A spin-4 Bose gas with collision energies 6, 5, 0, 9, 3: bounds for all particle numbers

N bosons of spin f = 4 share one spatial mode, so each has 9 states. With n_F the number of pairs of total spin F = 0, 2, 4, 6, 8,
H = 6 n₀ + 5 n₂ + 9 n₆ + 3 n₈.
Bound the ground-state energy E_N for every N, and the energy per pair e = lim 2E_N/N².

Bounds are rounded outwards (lower ones down, upper ones up), and the certificate's constant and x_F terms down. Gaps and percentages come from the printed numbers.

The energy per pair is linear in the fractions x_F of pairs with each F, and any condensate bounds it from above. In one Zeeman state the x_F are squared Clebsch–Gordan coefficients, and the energies are about 3 for |4⟩, 5.8 for |3⟩, 3.583 for |2⟩, 4.166 for |1⟩ and 4.349 for |0⟩. The lowest has x = (0, 0, 0, 0, 1). Among all superpositions of two Zeeman states, the following have the two lowest interior minima. The state √p |4⟩ + √(1 − p) |−2⟩ has 3 p² + (2562/715) (1 − p)² + (2410/429) p(1 − p), which is at most 2.963 at p = 0.802. The state √p |4⟩ + √(1 − p) |−3⟩ has at most 3 p² + (29/5) (1 − p)² + 5.7781 p(1 − p), which is at most 2.996 at p = 446/463. A search over all 9 amplitudes finds nothing below the best of these, so e ≤ 2.963, with x ≈ (0, 0.0385, 0.2122, 0.0870, 0.6623).

For k = 1, …, 8, the rank-k multipole's square, N + 2 Σ R_k(F) n_F with the 6j symbol R_k(F) = 9{4 4 F; 4 4 k}, isn't negative. So G_k = Σ R_k(F) x_F ≥ −1/(N − 1), which tends to 0. Minimizing over the x_F under such conditions bounds e from below. Start from e ≥ 0 at x₄ = 1, and each time impose the violated one that gains most. Bounds come from the unrounded minima.
1. G₅ = (−572 x₀ + 247 x₂ − 166 x₄ + 241 x₆ + 16 x₈)/572 is −0.290 there. Imposing G₅ ≥ 0 gives e ≥ 2.009, at x₂ = 166/413 and x₄ = 247/413. In its place, G₁ (which was −0.50) would give 1.153, G₄ (which was −0.23) would give 1.134 and G₂ (which was −0.15) would give 0.680.
2. G₄ = (2002 x₀ − 299 x₂ − 467 x₄ + 721 x₆ + 196 x₈)/2002 is −0.200 there. Imposing G₄ ≥ 0 gives e ≥ 2.549, at x₂ ≈ 0.103, x₄ ≈ 0.219 and x₈ ≈ 0.678. In its place, G₁ (which was −0.64) would give 2.360.
All 8 now hold. As Σ x_F = 1,
6 x₀ + 5 x₂ + 9 x₆ + 3 x₈ ≥ 2.5497 + 6.61 G₅ + 2.71 G₄ + 7.3503 x₀ + 2.6893 x₆,
so for every N, 2.5497 N(N − 1) − 9.32 N ≤ 2E_N ≤ 2.963 N(N − 1). This certificate is rounded.

Unrounded, the best condensate has G₁ ≈ 0.40, G₂ ≈ 0.28, G₃ ≈ 0.25, G₄ ≈ 0.041, G₅ ≈ 0.010, G₆ ≈ 0.079, G₇ ≈ 0.098, G₈ ≈ 0.041. With its energy rounded up to 2.963, the excess of 0.4133 over 2.5497 comes from the certificate's terms (multiplier times value in the unrounded state), led by 2.6893·0.0870 for x₆ (57%), 2.71·0.0409 for G₄ (27%) and 6.61·0.0102 for G₅ (16%).

Any q of the bosons have at least the q-particle ground energy, so that energy per pair also bounds e. It can be taken for the plain H, or after subtracting the best multiples of the G_k.
q | levels | e ≥, plain | e ≥, with G_k | gap | time
2 | 5 | 0.000 | 2.549 | 28% | <1 ms
3 | 13 | 0.000 | 2.549 | 28% | 70 ms
4 | 33 | 1.562 | 2.602 | 25% | 0.2 s
6 | 151 | 1.899 | 2.660 | 21% | 0.3 s
8 | 526 | 2.362 | 2.710 | 17% | 0.9 s
Gaps are shares of 199/45 − 2.963, the gain over the mean pair energy. So 2.710 ≤ e ≤ 2.963, with the lower bound from the row q = 8, whose own certificate isn't printed. With the energy capped at that upper bound, the linear program proves that the optimal condensate has x₀ ≤ 0.053 and a spin per boson, √(20 G₁), of at most 3.96.

At finite N, the bounds on E_N are:
N | ≥ (same certificate) | ≥ (linear program at this N) | ≤ (diagonalization) | ≤ (condensate)
6 | 10.2 | 12.1 | 28.5 | 44.5
8 | 34.1 | 35.1 | 66.2 | 83.0
9 | 49.8 | 50.1 | 85.5 | 106.7
12 | 112.3 | 112.3 | 171.0 | 195.6
16 | 231.4 | 231.4 | 331.7 | 355.6